A one-dimensional mixture of three Bose gases and one Fermi gas with contact repulsion

Spinless particles fill an infinite line, with ħ = 1, total density 1 and pair potentials λc δ(x − x′). We bound the ground-state energy per particle, E, at λ = 0.05, 0.1, 1 and 10.

Species | Density | Mass | c with A | c with B | c with C | c with D
A (boson) | 0.2 | 1 | 6 | 1 | 4 | 3
B (boson) | 0.2 | 5 | 1 | 4 | 2 | 4
C (boson) | 0.5 | 2 | 4 | 2 | 4 | 3
D (fermion) | 0.1 | 4 | 3 | 4 | 3 | –

Bounds on E and e(γ) are rounded outwards (lower ones down, upper ones up). Gaps come from the printed numbers.

A Lieb–Liniger gas of density n, inverse mass μ and coupling g has the energy density μn³e(γ)/2, with γ = g/(μn). Here e rises from γ at weak coupling to π²/3, and is enclosed from its integral equation, at the unrounded γ. The lowest state of any symmetry is bosonic, so this is a lower bound for any set of species that share μ and g. Split H into such pieces, where the μ's of those that hold a species add to at most its 1/mass, and the g's of those that hold a pair to at most its λc. The pieces' energies add to a lower bound. Like fermions never meet, so their coupling counts as ∞.

λ | Piece | n | μ | g | γ | e(γ) ≥ | Energy
0.05 | ABCD | 1 | 0.092 | 0.05 | 0.543 | 0.3923 | 0.01805
0.05 | ACD | 0.8 | 0.133 | 0.083 | 0.780 | 0.5264 | 0.01792
0.05 | BCD | 0.8 | 0.0246 | 0.017 | 0.864 | 0.5706 | 0.00359
0.05 | AC | 0.7 | 0.25 | 0.05 | 0.286 | 0.2261 | 0.00969
0.05 | A | 0.2 | 0.525 | 0.117 | 1.11 | 0.6938 | 0.00146
0.05 | B | 0.2 | 0.0834 | 0.133 | 7.97 | 2.143 | 0.00071
0.05 | D | 0.1 | 0.0004 | ∞ | ∞ | 3.289 | 7×10⁻⁷
So E ≥ 0.0514. Unused coupling: AC 0.017, AD 0.017, BC 0.033, BD 0.133.
0.1 | ABCD | 1 | 0.1 | 0.1 | 1.00 | 0.6391 | 0.03196
0.1 | ACD | 0.8 | 0.124 | 0.14 | 1.41 | 0.8255 | 0.02620
0.1 | BCD | 0.8 | 0.021 | 0.026 | 1.55 | 0.8815 | 0.00474
0.1 | AC | 0.7 | 0.25 | 0.131 | 0.749 | 0.5094 | 0.02184
0.1 | A | 0.2 | 0.526 | 0.229 | 2.18 | 1.110 | 0.00234
0.1 | B | 0.2 | 0.079 | 0.274 | 17.3 | 2.652 | 0.00084
0.1 | C | 0.5 | 0.005 | 0.003 | 1.20 | 0.7333 | 0.00023
0.1 | D | 0.1 | 0.005 | ∞ | ∞ | 3.289 | 0.00001
So E ≥ 0.0881. Unused coupling: AC 0.029, AD 0.06, BC 0.074, BD 0.274, CD 0.034.
1 | ABCD | 1 | 0.176 | 1 | 5.68 | 1.874 | 0.1649
1 | ACD | 0.8 | 0.05 | 0.59 | 14.8 | 2.562 | 0.0328
1 | BCD | 0.8 | 0.0236 | 0.28 | 14.8 | 2.565 | 0.0155
1 | AC | 0.7 | 0.25 | 2.13 | 12.2 | 2.443 | 0.1047
1 | A | 0.2 | 0.524 | 2.28 | 21.8 | 2.763 | 0.0058
1 | B | 0.2 | 0.0004 | 2.72 | 34000 | 3.288 | 5×10⁻⁶
1 | D | 0.1 | 0.0004 | ∞ | ∞ | 3.289 | 7×10⁻⁷
So E ≥ 0.323. Unused coupling: AC 0.28, AD 1.41, BC 0.72, BD 2.72, CD 1.13.
10 | ABCD | 1 | 0.2 | 10 | 50.0 | 3.042 | 0.3042
10 | ACD | 0.8 | 0.05 | 6.1 | 153 | 3.205 | 0.0410
10 | AC | 0.7 | 0.25 | 23.9 | 137 | 3.195 | 0.1370
10 | A | 0.2 | 0.5 | 20 | 200 | 3.225 | 0.0065
So E ≥ 0.488. Unused coupling: AD 13.9, BB 30, BC 10, BD 30, CD 13.9.

From above, a group of species shares one Lieb–Liniger wavefunction, with μ averaged over its particles and g over its pairs. Groups that overlap are independent, and add the mean field λc n n′ for each two of their species. Separate domains divide the line; n is then the density inside one, and its energy is weighted by its share.

λ | Group | Domain (share) | n | μ | g | γ | e(γ) ≤ | Energy
0.05 | A | 1 (0.37) | 20/37 | 1 | 0.3 | 0.555 | 0.3993 | 0.01167
0.05 | B | 1 (0.37) | 20/37 | 0.2 | 0.2 | 1.85 | 0.9971 | 0.00583
0.05 | C | 2 (0.63) | 50/63 | 0.5 | 0.2 | 0.504 | 0.3685 | 0.02901
0.05 | D | 2 (0.63) | 10/63 | 0.25 | ∞ | ∞ | 3.290 | 0.00104
Mean field adds 0.01731, so E ≤ 0.0649.
0.1 | A | 1 (0.36) | 5/9 | 1 | 0.6 | 1.08 | 0.6778 | 0.02092
0.1 | B | 1 (0.36) | 5/9 | 0.2 | 0.4 | 3.60 | 1.499 | 0.00925
0.1 | C | 2 (0.64) | 25/32 | 0.5 | 0.4 | 1.02 | 0.6509 | 0.04966
0.1 | D | 2 (0.64) | 5/32 | 0.25 | ∞ | ∞ | 3.290 | 0.00100
Mean field adds 0.03455, so E ≤ 0.1154.
1 | A | 1 (0.36) | 5/9 | 1 | 6 | 10.8 | 2.365 | 0.0730
1 | B | 1 (0.36) | 5/9 | 0.2 | 4 | 36.0 | 2.954 | 0.0182
1 | C | 2 (0.54) | 25/27 | 0.5 | 4 | 8.64 | 2.205 | 0.2363
1 | D | 3 (0.1) | 1 | 0.25 | ∞ | ∞ | 3.290 | 0.0411
Mean field adds 0.1111, so E ≤ 0.480.
10 | A | 1 (0.26) | 10/13 | 1 | 60 | 78.0 | 3.128 | 0.1851
10 | B | 2 (0.15) | 4/3 | 0.2 | 40 | 150 | 3.204 | 0.1139
10 | C | 3 (0.51) | 50/51 | 0.5 | 40 | 81.6 | 3.135 | 0.3767
10 | D | 4 (0.08) | 1.25 | 0.25 | ∞ | ∞ | 3.290 | 0.0643
So E ≤ 0.740.

Method | λ = 0.05 | λ = 0.1 | λ = 1 | λ = 10
E ≥, pieces of one species (0.04 s per λ) | 0.0220 | 0.0358 | 0.096 | 0.116
E ≥, pieces of up to two species (0.1 s) | 0.0413 | 0.0699 | 0.230 | 0.304
E ≥, pieces of up to three species (0.2 s) | 0.0502 | 0.0873 | 0.320 | 0.461
E ≥, pieces of up to four species (0.2 s) | 0.0514 | 0.0881 | 0.323 | 0.488
E ≤, all independent | 0.0686 | 0.1289 | 1.027 | 9.417
E ≤, one group | 0.8472 | 0.8472 | 0.848 | 0.848
E ≤, all apart | 0.0943 | 0.1564 | 0.535 | 0.740
E ≤, best grouping | 0.0649 | 0.1154 | 0.480 | 0.740
best gap/upper bound | 21% | 24% | 33% | 34%